# Squares that vanish on the high-spin state: the two half-filled orbitals of MgN⁻ at 1.95 Å, taken as a triplet

MgN⁻, with its nuclei 1.95 Å apart along z. We keep 2 electrons in 2 localized ROHF/cc-pVDZ orbitals of the triplet, and freeze the other 18. Half filled in the mean field: 1 = py(N), 2 = pz(N).

H = Σ h_pq E_pq + ½ Σ (pq|rs) (E_pq E_rs − δ_qr E_ps), where E_pq = a†_p↑ a_q↑ + a†_p↓ a_q↓. It is defined by these rounded integrals, in millihartree, with h_pq = h_qp and (pq|rs) = (qp|rs) = (rs|pq). Any others are zero.
h11 = −797, h22 = −804
(11|11) = 633, (11|22) = 564, (22|22) = 619
(12|12) = 32

Proved bounds are rounded outwards. Means, estimates and other approximate numbers below are rounded one at a time, so a list of them can miss its exact total in the last digit, and one that shows as zero may just be small.

The determinant |↑↑⟩, with every spin up, is the only one with its spin, so it is an exact eigenstate. Its energy is E₀ = −797 − 804 + 564 − 32 = −1069. Is it the lowest state of 2 electrons, and by how much? The aim is to decide that by writing H − E₀ as a sum of squares |A|² = A†A with nothing left over.

Diagonalizing in floating point finds no lower state, so try to prove that there is none.

## Which squares can appear

The squares must add up to zero in this state, so each A must annihilate it. Write E12 for E_pq with p = 1 and q = 2, n1 = E11 and T12 = E12 + E21. The state has no singlet pair to remove and no room to add one, so P_pp = a_p↓ a_p↑ and P_pq = a_q↓ a_p↑ + a_p↓ a_q↑ annihilate it, and so do their adjoints. No electron can move either, so E_pq − δ_pq annihilates it too. Operators that remove a triplet pair don't, so the repulsion of triplet pairs has to be disposed of in some other way. Between the pairs pq and rs it is (pr|qs) − (ps|qr), with the lower triangle
12: 532

## Cancelling the triplet repulsion

Each electron has one partner, so for any symmetric matrix λ we may subtract λ(1) + λ(2) from the repulsion of every pair if we add λ to h. With one triplet pair, half its repulsion on the diagonal of λ cancels it:
λ11 = 266, λ22 = 266

What remains is H − E₀ = Σ M_xy P_x†P_y + f. Between the pairs pq and rs, M is half of (pr|qs) + (ps|qr) for the shifted repulsion:
P11: 101
P22: 32, 87
P12: 0, 0, 32
The one-electron part f vanishes in the high-spin state. With its highest level taken as zero, it is
f = 7 − 7 n2

## Paying for the one-electron part

Let N_s = Σ |P_pp|² + ½ Σ_{p<q} |P_pq|² count the singlet pairs. It equals (2 − S(S + 1))/2 for total spin S, and so does the same sum for the adjoints. Call the margin of a matrix the largest γ for which its quadratic form is still a sum of squares after subtracting γ N_s. It is the lowest eigenvalue between normalized pairs, which we round down and check exactly. M has the margin 61.2, but f favours pairing the electrons in its lowest eigenvectors, and has to be paid for first.

The squares of the adjoints supply one-electron terms. For different p, q and r,
P_pp P_pp† − P_pp† P_pp = 1 − n_p
P_pq P_pq† − P_pq† P_pq = 2 − n_p − n_q
P_pq P_pp† − P_pp† P_pq = −E_pq
So look for a symmetric Q with Σ Q_xy (P_y P_x† − P_x† P_y) = f, up to a multiple of the fixed number of electrons. Then what remains is Σ Q_xy P_y P_x† + Σ (M − Q)_xy P_x†P_y. The simplest solution pays for each level with its own P_pp, and for each hop with the P_pp of the lower of its two orbitals:
Q(P22, P22) = 7
Q has the margin 0 and M − Q has 56.8, so H − E₀ ≥ 56.8 N_s.

There are more unknowns than equations, so the other pairs can share the load. A numerical search for the largest total margin reaches about 59.1 (computed, not proved), and its rounded Q gains only 2.2 over the simplest solution, so we keep the simplest one.

## Result

So it is proved that the multiplet with S = 1 is the only ground state of this Hamiltonian, as Hund's first rule would suggest, with the energy −1069 exactly, and that every other spin lies above it by at least the amount in the table. Only these orbitals take part, and they were optimized for one spin, so this doesn't settle the molecule's own spin.
The last column comes from diagonalizing in floating point, and isn't part of the proof.

| S | N_s | lower bound on its energy minus E₀ | computed |
| --- | --- | --- | --- |
| 0 | 1 | 56.8 | 59.1 |

# The same method for the two half-filled orbitals of MgN⁻ at 2.60 Å, taken as a triplet

MgN⁻, with its nuclei 2.60 Å apart along z. We keep 2 electrons in 2 localized ROHF/cc-pVDZ orbitals of the triplet, and freeze the other 18. Half filled in the mean field: 1 = py(N), 2 = pz(N).

H = Σ h_pq E_pq + ½ Σ (pq|rs) (E_pq E_rs − δ_qr E_ps), where E_pq = a†_p↑ a_q↑ + a†_p↓ a_q↓. It is defined by these rounded integrals, in millihartree, with h_pq = h_qp and (pq|rs) = (qp|rs) = (rs|pq). Any others are zero.
h11 = −730, h22 = −727
(11|11) = 638, (11|22) = 557, (22|22) = 600
(12|12) = 31

The determinant |↑↑⟩, with every spin up, is the only one with its spin, so it is an exact eigenstate. Its energy is E₀ = −730 − 727 + 557 − 31 = −931. Is it the lowest state of 2 electrons, and by how much? The aim is to decide that by writing H − E₀ as a sum of squares |A|² = A†A with nothing left over.

Diagonalizing in floating point finds no lower state, so try to prove that there is none.

## Which squares can appear

The state has no singlet pair to remove and no room to add one, so P_pp = a_p↓ a_p↑ and P_pq = a_q↓ a_p↑ + a_p↓ a_q↑ annihilate it, and so do their adjoints. Operators that remove a triplet pair don't, so the repulsion of triplet pairs has to be disposed of in some other way. Between the pairs pq and rs it is (pr|qs) − (ps|qr), with the lower triangle
12: 526

## Cancelling the triplet repulsion

Each electron has one partner, so for any symmetric matrix λ we may subtract λ(1) + λ(2) from the repulsion of every pair if we add λ to h. With one triplet pair, half its repulsion on the diagonal of λ cancels it:
λ11 = 263, λ22 = 263

What remains is H − E₀ = Σ M_xy P_x†P_y + f. Between the pairs pq and rs, M is half of (pr|qs) + (ps|qr) for the shifted repulsion:
P11: 112
P22: 31, 74
P12: 0, 0, 31
The one-electron part f vanishes in the high-spin state. With its highest level taken as zero, it is
f = 3 − 3 n1

## Paying for the one-electron part

Let N_s = Σ |P_pp|² + ½ Σ_{p<q} |P_pq|² count the singlet pairs. It equals (2 − S(S + 1))/2 for total spin S, and so does the same sum for the adjoints. M has the margin 56.6, but f favours pairing the electrons in its lowest eigenvectors, and has to be paid for first.

The simplest solution pays for each level with its own P_pp, and for each hop with the P_pp of the lower of its two orbitals:
Q(P11, P11) = 3
Q has the margin 0 and M − Q has 55.9, so H − E₀ ≥ 55.9 N_s.

A numerical search for the largest total margin reaches about 56.6 (computed, not proved), and its rounded Q gains only 0.7 over the simplest solution, so we keep the simplest one.

## Result

So it is proved that the multiplet with S = 1 is the only ground state of this Hamiltonian, as Hund's first rule would suggest, with the energy −931 exactly, and that every other spin lies above it by at least the amount in the table. Only these orbitals take part, and they were optimized for one spin, so this doesn't settle the molecule's own spin.
The last column comes from diagonalizing in floating point, and isn't part of the proof.

| S | N_s | lower bound on its energy minus E₀ | computed |
| --- | --- | --- | --- |
| 0 | 1 | 55.9 | 58.1 |

# The same method for the two half-filled orbitals of MgN⁻ at 3.60 Å, taken as a triplet

MgN⁻, with its nuclei 3.60 Å apart along z. We keep 2 electrons in 2 localized ROHF/cc-pVDZ orbitals of the triplet, and freeze the other 18. Half filled in the mean field: 1 = py(N), 2 = pz(N).

H = Σ h_pq E_pq + ½ Σ (pq|rs) (E_pq E_rs − δ_qr E_ps), where E_pq = a†_p↑ a_q↑ + a†_p↓ a_q↓. It is defined by these rounded integrals, in millihartree, with h_pq = h_qp and (pq|rs) = (qp|rs) = (rs|pq). Any others are zero.
h11 = −673, h22 = −663
(11|11) = 644, (11|22) = 561, (22|22) = 604
(12|12) = 31

The determinant |↑↑⟩, with every spin up, is the only one with its spin, so it is an exact eigenstate. Its energy is E₀ = −673 − 663 + 561 − 31 = −806. Is it the lowest state of 2 electrons, and by how much? The aim is to decide that by writing H − E₀ as a sum of squares |A|² = A†A with nothing left over.

Diagonalizing in floating point finds no lower state, so try to prove that there is none.

## Which squares can appear

The state has no singlet pair to remove and no room to add one, so P_pp = a_p↓ a_p↑ and P_pq = a_q↓ a_p↑ + a_p↓ a_q↑ annihilate it, and so do their adjoints. Operators that remove a triplet pair don't, so the repulsion of triplet pairs has to be disposed of in some other way. Between the pairs pq and rs it is (pr|qs) − (ps|qr), with the lower triangle
12: 530

## Cancelling the triplet repulsion

Each electron has one partner, so for any symmetric matrix λ we may subtract λ(1) + λ(2) from the repulsion of every pair if we add λ to h. With one triplet pair, half its repulsion on the diagonal of λ cancels it:
λ11 = 265, λ22 = 265

What remains is H − E₀ = Σ M_xy P_x†P_y + f. Between the pairs pq and rs, M is half of (pr|qs) + (ps|qr) for the shifted repulsion:
P11: 114
P22: 31, 74
P12: 0, 0, 31
The one-electron part f vanishes in the high-spin state. With its highest level taken as zero, it is
f = 10 − 10 n1

## Paying for the one-electron part

Let N_s = Σ |P_pp|² + ½ Σ_{p<q} |P_pq|² count the singlet pairs. It equals (2 − S(S + 1))/2 for total spin S, and so does the same sum for the adjoints. M has the margin 57.1, but f favours pairing the electrons in its lowest eigenvectors, and has to be paid for first.

The simplest solution pays for each level with its own P_pp, and for each hop with the P_pp of the lower of its two orbitals:
Q(P11, P11) = 10
Q has the margin 0 and M − Q has 54.5, so H − E₀ ≥ 54.5 N_s.

A numerical search for the largest total margin reaches about 57.1 (computed, not proved), and its rounded Q is
Q(P11, P11) = 14, Q(P22, P22) = 4, Q(P11, P22) = 8
Q has the margin −0.5 and M − Q has 57.5, so H − E₀ ≥ 57 N_s.

## Result

So it is proved that the multiplet with S = 1 is the only ground state of this Hamiltonian, as Hund's first rule would suggest, with the energy −806 exactly, and that every other spin lies above it by at least the amount in the table. Only these orbitals take part, and they were optimized for one spin, so this doesn't settle the molecule's own spin.
The last column comes from diagonalizing in floating point, and isn't part of the proof.

| S | N_s | lower bound on its energy minus E₀ | computed |
| --- | --- | --- | --- |
| 0 | 1 | 57 | 61.4 |

# The same method for the two half-filled orbitals of triplet nitrosyl chloride with its O–N bond stretched to 1.60 Å

Triplet nitrosyl chloride (ClNO, SMILES O=NCl), with its O–N bond stretched from 1.22 to 1.60 Å. It lies in the xy plane. Bond lengths in Å: N–Cl 1.66. We keep 2 electrons in 2 localized ROHF/cc-pVDZ orbitals of the triplet, and freeze the other 30. Half filled in the mean field: 1 = pz(N), 2 = p(O).

H = Σ h_pq E_pq + ½ Σ (pq|rs) (E_pq E_rs − δ_qr E_ps), where E_pq = a†_p↑ a_q↑ + a†_p↓ a_q↓. It is defined by these rounded integrals, in millihartree, with h_pq = h_qp and (pq|rs) = (qp|rs) = (rs|pq). Any others are zero.
h11 = −846, h22 = −971
(11|11) = 649, (11|22) = 319, (22|22) = 793
(12|12) = 4

The determinant |↑↑⟩, with every spin up, is the only one with its spin, so it is an exact eigenstate. Its energy is E₀ = −846 − 971 + 319 − 4 = −1502. Is it the lowest state of 2 electrons, and by how much? The aim is to decide that by writing H − E₀ as a sum of squares |A|² = A†A with nothing left over.

Diagonalizing in floating point finds no lower state, so try to prove that there is none.

## Which squares can appear

The state has no singlet pair to remove and no room to add one, so P_pp = a_p↓ a_p↑ and P_pq = a_q↓ a_p↑ + a_p↓ a_q↑ annihilate it, and so do their adjoints. Operators that remove a triplet pair don't, so the repulsion of triplet pairs has to be disposed of in some other way. Between the pairs pq and rs it is (pr|qs) − (ps|qr), with the lower triangle
12: 315

## Cancelling the triplet repulsion

Each electron has one partner, so for any symmetric matrix λ we may subtract λ(1) + λ(2) from the repulsion of every pair if we add λ to h. With one triplet pair, half its repulsion on the diagonal of λ cancels it:
λ11 = 157.5, λ22 = 157.5

What remains is H − E₀ = Σ M_xy P_x†P_y + f. Between the pairs pq and rs, M is half of (pr|qs) + (ps|qr) for the shifted repulsion:
P11: 334
P22: 4, 478
P12: 0, 0, 4
The one-electron part f vanishes in the high-spin state. With its highest level taken as zero, it is
f = 125 − 125 n2

## Paying for the one-electron part

Let N_s = Σ |P_pp|² + ½ Σ_{p<q} |P_pq|² count the singlet pairs. It equals (2 − S(S + 1))/2 for total spin S, and so does the same sum for the adjoints. M has the margin 8, but f favours pairing the electrons in its lowest eigenvectors, and has to be paid for first.

The simplest solution pays for each level with its own P_pp, and for each hop with the P_pp of the lower of its two orbitals:
Q(P22, P22) = 125
Q has the margin 0 and M − Q has 8, so H − E₀ ≥ 8 N_s.

A numerical search for the largest total margin reaches about 8.0 (computed, not proved), and its rounded Q gains nothing over the simplest solution, so we keep the simplest one.

## Result

So it is proved that the multiplet with S = 1 is the only ground state of this Hamiltonian, as Hund's first rule would suggest, with the energy −1502 exactly, and that every other spin lies above it by at least the amount in the table. Only these orbitals take part, and they were optimized for one spin, so this doesn't settle the molecule's own spin.
The last column comes from diagonalizing in floating point, and isn't part of the proof.

| S | N_s | lower bound on its energy minus E₀ | computed |
| --- | --- | --- | --- |
| 0 | 1 | 8 | 8.0 |

# The same method for the three half-filled orbitals of CN²⁺ at 2.20 Å, taken as a quartet

CN²⁺, with its nuclei 2.20 Å apart along z. We keep 3 electrons in 3 localized ROHF/cc-pVTZ orbitals of the quartet, and freeze the other 8. Half filled in the mean field: 1 = pz(C), 2 = px(N), 3 = py(N).

H = Σ h_pq E_pq + ½ Σ (pq|rs) (E_pq E_rs − δ_qr E_ps), where E_pq = a†_p↑ a_q↑ + a†_p↓ a_q↓. It is defined by these rounded integrals, in millihartree, with h_pq = h_qp and (pq|rs) = (qp|rs) = (rs|pq). Any others are zero.
h11 = −1730, h22 = −2220, h33 = −2220
(11|11) = 599, (11|22) = 283, (11|33) = 283, (22|22) = 781, (22|33) = 701, (33|33) = 781
(12|12) = 6, (13|13) = 6, (23|23) = 40

The determinant |↑↑↑⟩, with every spin up, is the only one with its spin, so it is an exact eigenstate. Its energy is E₀ = −1730 − 2220 − 2220 + 283 + 283 + 701 − 6 − 6 − 40 = −4955. Is it the lowest state of 3 electrons, and by how much? The aim is to decide that by writing H − E₀ as a sum of squares |A|² = A†A with nothing left over.

Diagonalizing in floating point finds no lower state, so try to prove that there is none.

## Which squares can appear

The state has no singlet pair to remove and no room to add one, so P_pp = a_p↓ a_p↑ and P_pq = a_q↓ a_p↑ + a_p↓ a_q↑ annihilate it, and so do their adjoints. Operators that remove a triplet pair don't, so the repulsion of triplet pairs has to be disposed of in some other way. Between the pairs pq and rs it is (pr|qs) − (ps|qr), with the lower triangle
12: 277
13: 0, 277
23: 0, 0, 661

## Cancelling the triplet repulsion

Each electron has two partners, so for any symmetric matrix λ we may subtract λ(1) + λ(2) from the repulsion of every pair if we add 2 λ to h. With three orbitals, λ has just as many elements as the triplet matrix, and cancels it exactly. The diagonal needs λ_pp + λ_qq = (pp|qq) − (pq|pq), and the rest λ_pq = (pq|rr) − (pr|rq), where r is the third orbital:
λ11 = −53.5, λ22 = 330.5, λ33 = 330.5

What remains is H − E₀ = Σ M_xy P_x†P_y + f. Between the pairs pq and rs, M is half of (pr|qs) + (ps|qr) for the shifted repulsion:
P11: 706
P22: 6, 120
P33: 6, 40, 120
P12: 0, 0, 0, 6
P13: 0, 0, 0, 0, 6
P23: 0, 0, 0, 0, 0, 40
The one-electron part f vanishes in the high-spin state. With its highest level taken as zero, it is
f = 278 − 278 n1

## Paying for the one-electron part

Let N_s = Σ |P_pp|² + ½ Σ_{p<q} |P_pq|² count the singlet pairs. It equals (3.75 − S(S + 1))/2 for total spin S, and so does the same sum for the adjoints. M has the margin 12, but f favours pairing the electrons in its lowest eigenvectors, and has to be paid for first.

For different p, q and r,
P_pp P_pp† − P_pp† P_pp = 1 − n_p
P_pq P_pq† − P_pq† P_pq = 2 − n_p − n_q
P_pq P_pp† − P_pp† P_pq = −E_pq
P_rq P_rp† − P_rp† P_rq = −E_pq
The simplest solution pays for each level with its own P_pp, and for each hop with the P_pp of the lower of its two orbitals:
Q(P11, P11) = 278
Q has the margin 0 and M − Q has 12, so H − E₀ ≥ 12 N_s.

A numerical search for the largest total margin reaches about 12.0 (computed, not proved), and its rounded Q gains nothing over the simplest solution, so we keep the simplest one.

## Result

So it is proved that the multiplet with S = 3/2 is the only ground state of this Hamiltonian, as Hund's first rule would suggest, with the energy −4955 exactly, and that every other spin lies above it by at least the amount in the table. Only these orbitals take part, and they were optimized for one spin, so this doesn't settle the molecule's own spin.
The last column comes from diagonalizing in floating point, and isn't part of the proof.

| S | N_s | lower bound on its energy minus E₀ | computed |
| --- | --- | --- | --- |
| 1/2 | 1.5 | 18 | 18.0 |

# The same method for the three half-filled orbitals of BeS⁺ at 1.62 Å, taken as a quartet

BeS⁺, with its nuclei 1.62 Å apart along z. We keep 3 electrons in 3 localized ROHF/cc-pVTZ orbitals of the quartet, and freeze the other 16. Half filled in the mean field: 1 = px(S), 2 = py(S), 3 = sp(Be).

H = Σ h_pq E_pq + ½ Σ (pq|rs) (E_pq E_rs − δ_qr E_ps), where E_pq = a†_p↑ a_q↑ + a†_p↓ a_q↓. It is defined by these rounded integrals, in millihartree, with h_pq = h_qp and (pq|rs) = (qp|rs) = (rs|pq). Any others are zero.
h11 = −1474, h22 = −1474, h33 = −997
(11|11) = 492, (11|22) = 439, (11|33) = 233, (22|22) = 492, (22|33) = 233, (33|33) = 424
(12|12) = 27, (13|13) = 3, (23|23) = 3

The determinant |↑↑↑⟩, with every spin up, is the only one with its spin, so it is an exact eigenstate. Its energy is E₀ = −1474 − 1474 − 997 + 439 + 233 + 233 − 27 − 3 − 3 = −3073. Is it the lowest state of 3 electrons, and by how much? The aim is to decide that by writing H − E₀ as a sum of squares |A|² = A†A with nothing left over.

Let E be the lowest energy. Diagonalizing in floating point puts it below E₀, so first prove that.

## A trial state

H is small enough to diagonalize numerically, so we use the ground state and its energy to choose a short trial state, allowing up to seven configurations and 26 determinants in all. For an upper bound, mix these configurations, where |2↑0⟩ means a†_1↑ a†_1↓ a†_2↑ acting on the vacuum, and so on:
φ1 = |2↑0⟩
φ2 = |0↑2⟩
The determinant |2↑0⟩ has the energy −2·1474 − 1474 + 492 + 2·439 − 27 = −3079. By the Slater–Condon rules, the lower triangle of ⟨φi|H + 3079|φj⟩ is
φ1: 0
φ2: 3, 498
Take ψ = 100 φ1 − φ2. Then ⟨ψ|H + 3079|ψ⟩ = −102 and ⟨ψ|ψ⟩ = 10001, so E ≤ −3079 − 102/10001 ≤ −3079.0.

That is at least 6 below E₀, so the high-spin state isn't the ground state, and something must be left over. The same squares will then bound how much lower the other spins can be.

## Which squares can appear

The state has no singlet pair to remove and no room to add one, so P_pp = a_p↓ a_p↑ and P_pq = a_q↓ a_p↑ + a_p↓ a_q↑ annihilate it, and so do their adjoints. Operators that remove a triplet pair don't, so the repulsion of triplet pairs has to be disposed of in some other way. Between the pairs pq and rs it is (pr|qs) − (ps|qr), with the lower triangle
12: 412
13: 0, 230
23: 0, 0, 230

## Cancelling the triplet repulsion

Each electron has two partners, so for any symmetric matrix λ we may subtract λ(1) + λ(2) from the repulsion of every pair if we add 2 λ to h. The diagonal needs λ_pp + λ_qq = (pp|qq) − (pq|pq), and the rest λ_pq = (pq|rr) − (pr|rq), where r is the third orbital:
λ11 = 206, λ22 = 206, λ33 = 24

What remains is H − E₀ = Σ M_xy P_x†P_y + f. Between the pairs pq and rs, M is half of (pr|qs) + (ps|qr) for the shifted repulsion:
P11: 80
P22: 27, 80
P33: 3, 3, 376
P12: 0, 0, 0, 27
P13: 0, 0, 0, 0, 3
P23: 0, 0, 0, 0, 0, 3
The one-electron part f vanishes in the high-spin state. With its highest level taken as zero, it is
f = 226 − 113 n1 − 113 n2

## Paying for the one-electron part

Let N_s = Σ |P_pp|² + ½ Σ_{p<q} |P_pq|² count the singlet pairs. It equals (3.75 − S(S + 1))/2 for total spin S, and so does the same sum for the adjoints. M has the margin 6, but f favours pairing the electrons in its lowest eigenvectors, and has to be paid for first.

The simplest solution pays for each level with its own P_pp, and for each hop with the P_pp of the lower of its two orbitals:
Q(P11, P11) = 113, Q(P22, P22) = 113
Q has the margin 0 and M − Q has −60, so H − E₀ ≥ −60 N_s.

A numerical search for the largest total margin reaches about −4.0 (computed, not proved), and its rounded Q is
Q(P11, P11) = 84, Q(P22, P22) = 84, Q(P12, P12) = 29, Q(P11, P22) = 27
Q has the margin 0 and M − Q has −4.1, so H − E₀ ≥ −4.1 N_s.

## Result

So it is proved that the ground state of this Hamiltonian lies between 6 and 6.2 below the high-spin state, and that each spin obeys the bound in the table.
The last column comes from diagonalizing in floating point, and isn't part of the proof.

| S | N_s | lower bound on its energy minus E₀ | computed |
| --- | --- | --- | --- |
| 1/2 | 1.5 | −6.15 | −6.0 |